Borromean windows of AAAAB and its parts, in two-Yukawa wells

Particles move in the three-dimensional continuum at zero total momentum, with H = Σkᵢpᵢ² + gΣxᵢⱼ v(rᵢⱼ), p = −i∇ and v(r) = 2 exp(−3r)/r − exp(−r)/r. Here k = ħ²/2m is 1 for A and 1 for B, and x is 0 for AA and 1 for AB. Like particles are bosons. For AAB, AAAB and AAAAB, numbered as written, bound the critical g above which H has negative spectrum. Which can be bound while none of their parts is?

Bounds are rounded outwards (lower ones down, upper ones up), which can only narrow a proved window. The table's ratios come from the printed bounds, and are also rounded outwards.

Counting nodes at zero energy shows that p² + gv first binds at g₀ ∈ [2.9453, 2.9454]. So a pair binds at g₀(kᵢ + kⱼ)/x, which is in [5.890, 5.891] for AB.
If the kinetic energy T is at least Σaᵢⱼpᵢⱼ², with each pᵢⱼ conjugate to rᵢⱼ, then H ≥ 0 for g ≤ g₀ min(a/x). The naive shares (kᵢ + kⱼ)/(number of bodies − 1) drop each pair's overall motion, and Hall and Post's (kᵢ + kⱼ)(mᵢ + mⱼ)/Σm do not. Better still, take a simplex with squared edges Dᵢⱼ, put (Dⱼₗ − Dᵢₗ)/2Dᵢⱼ of each spectator's pₗ into pᵢⱼ, match T whenever pᵢ = −pⱼ and the rest vanish, and tune D until a is nearly proportional to x. Shares and their equations are exact rationals, used unrounded, and decimals of a/x are rounded down. In the other direction, a trial state has negative energy above g = ⟨T⟩/⟨−Σxv⟩.

AAB. For AB, the naive a/x = 1 gives 2.945, and Hall and Post's 4/3 gives 3.927. Edges D₁₂ = 38 and D₁₃ = 26 give p₁₂ = (p₁ − p₂)/2 and p₁₃ = (p₁ − p₃)/2 − (3/13)p₂. Matching needs
a₁₂ + (361/338) a₁₃ = 2
(1/4) a₁₂ + (725/676) a₁₃ = 2
so T = (4/363) p₁₂² + (676/363) (p₁₃² + p₂₃²). Now a/x ≥ 1.862, and nothing binds up to 5.484.

AAAB. For AB, the naive a/x = 2/3 gives 1.963, and Hall and Post's 1 gives 2.945. Edges D₁₂ = 136 and D₁₄ = 91 give p₁₂ = (p₁ − p₂)/2 and p₁₄ = (p₁ − p₄)/2 − (45/182)(p₂ + p₃). Matching needs
(3/2) a₁₂ + 1.1168 a₁₄ ≈ 2
(1/2) a₁₂ + 1.1278 a₁₄ ≈ 2
so T ≈ 0.01939 (p₁₂² + p₁₃² + p₂₃²) + 1.765 (p₁₄² + p₂₄² + p₃₄²). Now a/x ≥ 1.764, and nothing binds up to 5.195.

AAAAB. For AB, the naive a/x = 1/2 gives 1.472, and Hall and Post's 4/5 gives 2.356. Edges D₁₂ = 55 and D₁₅ = 36 give p₁₂ = (p₁ − p₂)/2 and p₁₅ = (p₁ − p₅)/2 − (19/72)(p₂ + p₃ + p₄). Matching needs
2 a₁₂ + 1.1671 a₁₅ ≈ 2
(3/4) a₁₂ + 1.1672 a₁₅ ≈ 2
so T ≈ 0.0002644 (p₁₂² + p₁₃² + p₁₄² + p₂₃² + p₂₄² + p₃₄²) + 1.713 (p₁₅² + p₂₅² + p₃₅² + p₄₅²). Now a/x ≥ 1.713, and nothing binds up to 5.045.

Sums of correlated Gaussians (their number and time in brackets) give upper bounds. The last column is the critical g relative to the g at which one of the cluster's pairs first binds, so it is at most 1.
cluster | critical g ≥ | ≤, small basis | ≤, large basis | ratio
AAB | 5.484 | 5.957 (8, 0.2 s) | 5.852 (32, 1.3 s) | [0.930, 0.994]
AAAB | 5.195 | 5.898 (6, 0.2 s) | 5.777 (28, 3.4 s) | [0.881, 0.981]
AAAAB | 5.045 | 5.796 (6, 1.5 s) | 5.687 (28, 27 s) | [0.856, 0.966]
AAB is bound with no bound part for 5.852 < g ≤ 5.890. AAAB has negative spectrum before any pair does, but AAB is only excluded up to 5.484, so which of them binds first is undecided. AAAAB has negative spectrum before any pair does, but AAAB is only excluded up to 5.195, so which of them binds first is undecided.